Handy–Bessis bounds for the well x⁸ − x⁶ + x⁴ + 4x²

A particle on the whole line has H = ½p² + V, with V = x⁸ − x⁶ + x⁴ + 4x² and ħ = m = 1. Bound the lowest level, E₀.

Bounds, including derived ones, are rounded outwards (lower ones down, upper ones up). Widths come from the printed numbers.

The lowest state has no node, so μₜ = ∫xᵗψ dx are the moments of a positive measure. For a test function h, (H − E)h = R with
  R = −0.5h″ + (x⁸ − x⁶ + x⁴ + 4x² − E)h.
At E = E₀, ∫Rψ dx = 0. Taking h = xᵗ for even t gives
  μₜ₊₈ − μₜ₊₆ + μₜ₊₄ + 4μₜ₊₂ − Eμₜ − 0.5t(t − 1)μₜ₋₂ = 0
With μ₀ = 1, in terms of E, μ₂, μ₄ and μ₆,
  μ₈ = E − 4μ₂ − μ₄ + μ₆
  μ₁₀ = 1 + E − 4μ₂ + Eμ₂ − 5μ₄
  μ₁₂ = 1 + 6μ₂ + Eμ₂ − 4μ₄ + Eμ₄ − 5μ₆
  μ₁₄ = −5E + 26μ₂ + 20μ₄ + Eμ₄ − 9μ₆ + Eμ₆
  μ₁₆ = −5 − 9E + E² + 36μ₂ − 9Eμ₂ + 44μ₄ − Eμ₄ + 24μ₆ + 2Eμ₆

Their Hankel matrix must be positive. For instance,
  μ₄μ₈ − μ₆² = Eμ₄ − 4μ₂μ₄ − μ₄² + μ₄μ₆ − μ₆² ≥ 0
  μ₆μ₁₀ − μ₈² = −E² + 8Eμ₂ + 2Eμ₄ + μ₆ − Eμ₆ − 16μ₂² − 8μ₂μ₄ + 4μ₂μ₆ + Eμ₂μ₆ − μ₄² − 3μ₄μ₆ − μ₆² ≥ 0
Where that fails, some h has R > 0, which the integral above forbids at E₀. At E = 0.8,
  h = x⁴ − 3x² + 3.3
  h″ = 12x² − 6
  R = x¹² − 4x¹⁰ + 7.3x⁸ − 2.3x⁶ − 9.5x⁴ + 9.6x² + 0.36
R is positive, with minimum 0.36 at x = 0. As h > 0 too, the local energy E + R/h exceeds E, and E₀ > 0.8 (Barta).
At E = 1.8,
  h = x⁶ − 5x⁴ + 9.4x² − 6
  h″ = 30x⁴ − 60x² + 18.8
  R = x¹⁴ − 6x¹² + 15.4x¹⁰ − 16.4x⁸ − 6.4x⁶ + 25.6x⁴ − 10.92x² + 1.4
R is positive, with minimum 0.12 at x ≈ ±0.502. Here h changes sign at x ≈ ±1.15. Kept only where h < 0, so that hR < 0, the test function is a trial state of energy below E, so E₀ < 1.8.
The table has the best bounds found as more moments are used, each with an exactly checked h. Diagonalization guides the search for E. The interval's width is relative to the first excitation energy, E₁ − E₀ ≈ 3.19.

moments up to | largest parity block | E₀ | width | seconds
x⁸ | 3 | ≥ −0.1 | — | 0.02
x¹⁰ | 3 | ≥ −0.1 | — | 0.02
x¹² | 4 | ≥ 1.03 | — | 0.02
x¹⁴ | 4 | [1.03, 1.72] | 0.22 | 0.02
x¹⁶ | 5 | [1.446, 1.72] | 0.086 | 0.03
x²⁰ | 6 | [1.4936, 1.505] | 0.0036 | 0.03
x²⁴ | 7 | [1.4937, 1.4961] | 7.5×10⁻⁴ | 0.04
x²⁸ | 8 | [1.49524, 1.49548] | 7.5×10⁻⁵ | 0.05
x³² | 9 | [1.495398, 1.4954245] | 8.3×10⁻⁶ | 0.06
x⁴⁰ | 11 | [1.49541983, 1.49541996] | 4.1×10⁻⁸ | 0.09

Any positive factor may multiply both the measure and the test function, which changes the recursion. With moments up to x¹⁶, and factors scaled to the diagonalized state's size:

factor | E₀ | width
exp(−0.7x²) | [1.4913, 1.507] | 0.0049
exp(−1.6x²) | [1.4847, 1.5004] | 0.0049
exp(−4x²) | [1.456, 1.61] | 0.048
exp(−0.7x⁴) | [1.43, 1.70] | 0.085
exp(−2x⁴) | ≤ 1.96 | —
exp(−5x⁴) | ≤ 2.3 | —

With the factor exp(−1.6x²),
  R = −0.5h″ + 3.2xh′ + (x⁸ − x⁶ + x⁴ − 1.12x² + 1.6 − E)h
  μₜ₊₈ − μₜ₊₆ + μₜ₊₄ − 1.12μₜ₊₂ + [1.6(2t + 1) − E]μₜ − 0.5t(t − 1)μₜ₋₂ = 0
At E = 1.42,
  h = x² + 8
  h′ = 2x
  h″ = 2
  R = x¹⁰ + 7x⁸ − 7x⁶ + 6.88x⁴ − 2.38x² + 0.44
R is positive, with minimum 0.19 at x ≈ ±0.476. Also h > 0, so E₀ > 1.42.
At E = 1.56,
  h = x⁴ − 0.5x² − 6
  h′ = 4x³ − x
  h″ = 12x² − 1
  R = x¹² − 1.5x¹⁰ − 4.5x⁸ + 4.38x⁶ + 7.4x⁴ − 2.5x² + 0.26
R is positive, with minimum 0.064 at x ≈ ±0.391. Here h changes sign at x ≈ ±1.65, so E₀ < 1.56.

moments up to | E₀ with this factor | width | seconds
x⁸ | ≥ 1.19 | — | 0.01
x¹⁰ | [1.445, 1.93] | 0.15 | 0.02
x¹² | [1.445, 1.544] | 0.031 | 0.02
x¹⁴ | [1.474, 1.504] | 0.0094 | 0.02
x¹⁶ | [1.4847, 1.5004] | 0.0049 | 0.02
x²⁰ | [1.4948, 1.4969] | 6.6×10⁻⁴ | 0.03
x²⁴ | [1.49521, 1.49549] | 8.8×10⁻⁵ | 0.04
x²⁸ | [1.495410, 1.495451] | 1.3×10⁻⁵ | 0.05
x³² | [1.4954156, 1.4954213] | 1.8×10⁻⁶ | 0.06
x⁴⁰ | [1.49541979, 1.49541992] | 4.1×10⁻⁸ | 0.09

Together, these bounds put E₀ in [1.49541983, 1.49541992]. E₀ is concave in the coefficient of x² in V, with slope ⟨x²⟩. The same method gives E₀ ≥ 1.4316587 at 3.6 and E₀ ≥ 1.5570641 at 4.4. The chords to E₀ ≤ 1.49541992 at 4 put ⟨x²⟩ in [0.1541, 0.1595], and diagonalization gives 0.1567.

Perturbation theory about the oscillator 5.12x², whose lowest state is exp(−1.6x²), multiplies that state by 1 + h₁ + h₂ + …, with
  h₁ = (505379x² − 439600x⁴ − 25600x⁶ − 204800x⁸)/5242880
Its partial sums, of the terms as rounded, compare with the best bounds on E₀ as follows.

order | energy term | sum | (sum − nearer bound)/(E₁ − E₀)
0 and 1 | ≈ 1.50361 | 1.50361 | 0.0026
2 | ≈ −0.02356 | 1.48005 | −0.0048
3 | ≈ 0.10387 | 1.58392 | 0.028
4 | ≈ −1.22550 | 0.35842 | −0.36
5 | ≈ 30.06322 | 30.42164 | 9.1
6 | ≈ −1339.96730 | −1309.54566 | −410

Let E* be the lowest level for odd states. With test functions x exp(−1.6x²) h,
  R = −0.5h″ + (3.2x − x⁻¹)h′ + (x⁸ − x⁶ + x⁴ − 1.12x² + 4.8 − E)h
  μₜ₊₈ − μₜ₊₆ + μₜ₊₄ − 1.12μₜ₊₂ + [1.6(2t + 3) − E]μₜ − 0.5t(t + 1)μₜ₋₂ = 0
  μ₈ = −4.8 + E + 1.12μ₂ − μ₄ + μ₆
  μ₁₀ = −1.8 + E − 10.08μ₂ + Eμ₂ + 0.12μ₄
  μ₁₂ = 3 − 1.2μ₂ + Eμ₂ − 16.48μ₄ + Eμ₄ + 0.12μ₆
At E = 4.5,
  h = x⁶ − 10x⁴ + 10x² + 140
  h′ = 6x⁵ − 40x³ + 20x
  h″ = 30x⁴ − 120x² + 20
  R = x¹⁴ − 11x¹² + 21x¹⁰ + 118.88x⁸ − 99.3x⁶ − 23.2x⁴ + 10.2x² + 12
R is positive, with minimum 4.4 at x ≈ ±0.815. Also h > 0, so E* > 4.5.
At E = 4.8,
  h = x⁴ − 0.4x² − 5.7
  h′ = 4x³ − 0.8x
  h″ = 12x² − 0.8
  R = x¹² − 1.4x¹⁰ − 4.3x⁸ + 4.18x⁶ + 7.548x⁴ − 6.176x² + 1.2
R is positive, with minimum 0.071 at x ≈ ±0.600. Here h changes sign at x ≈ ±1.61, so E* < 4.8.
Moments up to x⁴⁰ put E* in [4.68047864, 4.68047917], and E* − E₀ in [3.18505872, 3.18505934].